Bounds on the charge gap of an acyclic C₁₂H₁₄ hydrocarbon in the Pariser–Parr–Pople model

The molecule is C₁₂H₁₄, with the SMILES C=CC(C=C)=CC=C(C=C)C=C. Its 12 carbons, numbered in that order, have one π orbital each, and the 11 bonds are 1–2–3–4–5, 6–7–8–9–10, 11–12, 3–6 and 8–11. The Hamiltonian is H = −Σ tᵢⱼhᵢⱼ + U Σ nᵢ↑nᵢ↓ + Σ Vᵢⱼ(nᵢ − 1)(nⱼ − 1), where hᵢⱼ = Σσ (c†ᵢσ cⱼσ + h.c.) hops along a bond. The hopping tᵢⱼ is 2.2 eV on 2–3, 3–4, 6–7, 8–9 and 8–11, and 2.6 eV on the other bonds, with U = 8 eV. The geometry is idealized as flat, with bonds of 1.4 Å and 120° angles; 1–2–3–4, 6–3–4–5, 2–3–6–7, 3–6–7–8, 6–7–8–9, 11–8–9–10 and 7–8–11–12 are trans. The last sum has each pair of atoms once. At r Å apart, Vᵢⱼ is the screened form U/(2√(1 + 0.6117r²)) rounded to 0.01 eV, which at the shortest distances gives 2.70 eV at 1.40 Å, 1.87 eV at 2.42 Å and 1.66 eV at 2.80 Å.

E(N) is the lowest energy of this finite lattice model with N π electrons and any spin. We bound Δ = E(13) + E(11) − 2E(12), the model's ionization energy less its electron affinity.

Bounds are rounded outwards (lower ones down, upper ones up). Differences and percentages come from the printed numbers.

The Hückel levels are ±5.024, ±4.402, ±2.600 (twice), ±2.428 and ±0.851 eV, so 12 free electrons close a shell below a gap of 1.702 eV. Atom by atom, the frontier orbitals are (0.35, 0.11, −0.37, 0.11, 0.35, −0.31, 0.31, 0.37, −0.11, −0.35, −0.11, −0.35) at −0.851 eV and (0.35, −0.11, −0.37, −0.11, 0.35, 0.31, 0.31, −0.37, −0.11, 0.35, −0.11, 0.35) at 0.851 eV. The interaction alone is least for occupations such as 111111111110, 111111111111 and 211111111111, with 11, 12 and 13 electrons. The graph is bipartite, so particle–hole symmetry gives E(13) = E(11) + 8 eV.

energy | N = 11 | N = 12 | N = 13 | second difference
free electrons | −34.959 | −35.810 | −34.959 | 1.702
least interaction energy | 0 | 0 | 8 | 8
best determinant found (upper bounds) | −21.958 | −19.896 | −13.958 | 3.876
Lanczos vector (upper bounds) | −24.404 | −22.690 | −16.404 | 4.572

The Lanczos vectors have spins 1/2, 0 and 1/2. To prove Δ > 0, lower bounds on E(11) and E(13) must add up to more than 2×(−22.690) = −45.380 eV. For each N we minimize ⟨H⟩ over moments for which ⟨A†B⟩ is a positive semidefinite matrix and ⟨A†(Σnᵢ − N)⟩ = 0, averaging over the symmetry (1↔10, 2↔9, 3↔8, 4↔11, 5↔12, 6↔7), and verify the dual solution in interval arithmetic. For N = 11 and 13 every multiplet has a member with total Sᶻ = ½, so that is fixed too. Rung 0 draws A and B from 1, cᵢσ, nᵢ, nᵢ↑nᵢ↓, cᵢ↑cᵢ↓ and the spins Sᵢ, and each later rung adds a family, all together with adjoints, spin-rotated images and i ↔ j.

rung | added | most moments | seconds | E(11) ≥ | E(12) ≥ | E(13) ≥ | Δ ≥ | Δ ≤
0 | – | 468 | 0.9 | −35.650 | −35.811 | −27.650 | −17.920 | 30.814
1 | nᵢ↓cᵢ↑ on the 12 atoms | 672 | 1.4 | −27.123 | −24.871 | −19.123 | −0.866 | 8.934
2 | c†ᵢσ cⱼσ′ and cᵢσ cⱼσ′ on the 11 bonds | 1682 | 14 | −25.616 | −23.721 | −17.616 | 2.148 | 6.634
3 | Sᶻᵢcⱼ↑ + S⁻ᵢcⱼ↓ on the 11 bonds | 2304 | 25 | −25.166 | −23.140 | −17.166 | 3.048 | 5.472
4 | nᵢcⱼ↑ on the 11 bonds | 3294 | 62 | −25.002 | −23.065 | −17.002 | 3.376 | 5.322

Rung 2 is the first to prove Δ > 0. By the last, 12 electrons are favoured over both 11 and 13 for every chemical potential between −22.690 + 25.002 = 2.312 and −17.002 + 22.690 = 5.688 eV. From rung 2 on, the interaction provably widens the free gap of 1.702 eV. The last brackets on the three energies are 0.598, 0.375 and 0.598 eV wide, which makes that on Δ 1.946 eV wide, or 43% of the trial states' |Δ|.

Rung 3 gives these bounds when it is told less about the sector.

rung 3 with | E(11) ≥ | E(12) ≥ | E(13) ≥ | Δ ≥ | Δ ≤
no condition on Sᶻ | −25.324 | −23.140 | −17.324 | 2.732 | 5.472
only ⟨Σnᵢ⟩ = N | −25.324 | −23.140 | −17.324 | 2.732 | 5.472

These are some of the last rung's uncertified moments, with the symmetry-averaged trial states' in brackets.

moment | N = 11 | N = 12 | N = 13
⟨n₁⟩ | 0.906 (0.906) | 1.000 (1.000) | 1.094 (1.094)
⟨n₂⟩ | 0.958 (0.969) | 1.000 (1.000) | 1.042 (1.031)
⟨n₃⟩ | 0.871 (0.857) | 1.000 (1.000) | 1.129 (1.143)
⟨n₄⟩ | 0.964 (0.975) | 1.000 (1.000) | 1.036 (1.025)
⟨n₅⟩ | 0.901 (0.899) | 1.000 (1.000) | 1.099 (1.101)
⟨n₆⟩ | 0.899 (0.895) | 1.000 (1.000) | 1.101 (1.105)
Σ⟨nᵢ↑nᵢ↓⟩ | 1.408 (1.538) | 1.780 (1.838) | 2.408 (2.538)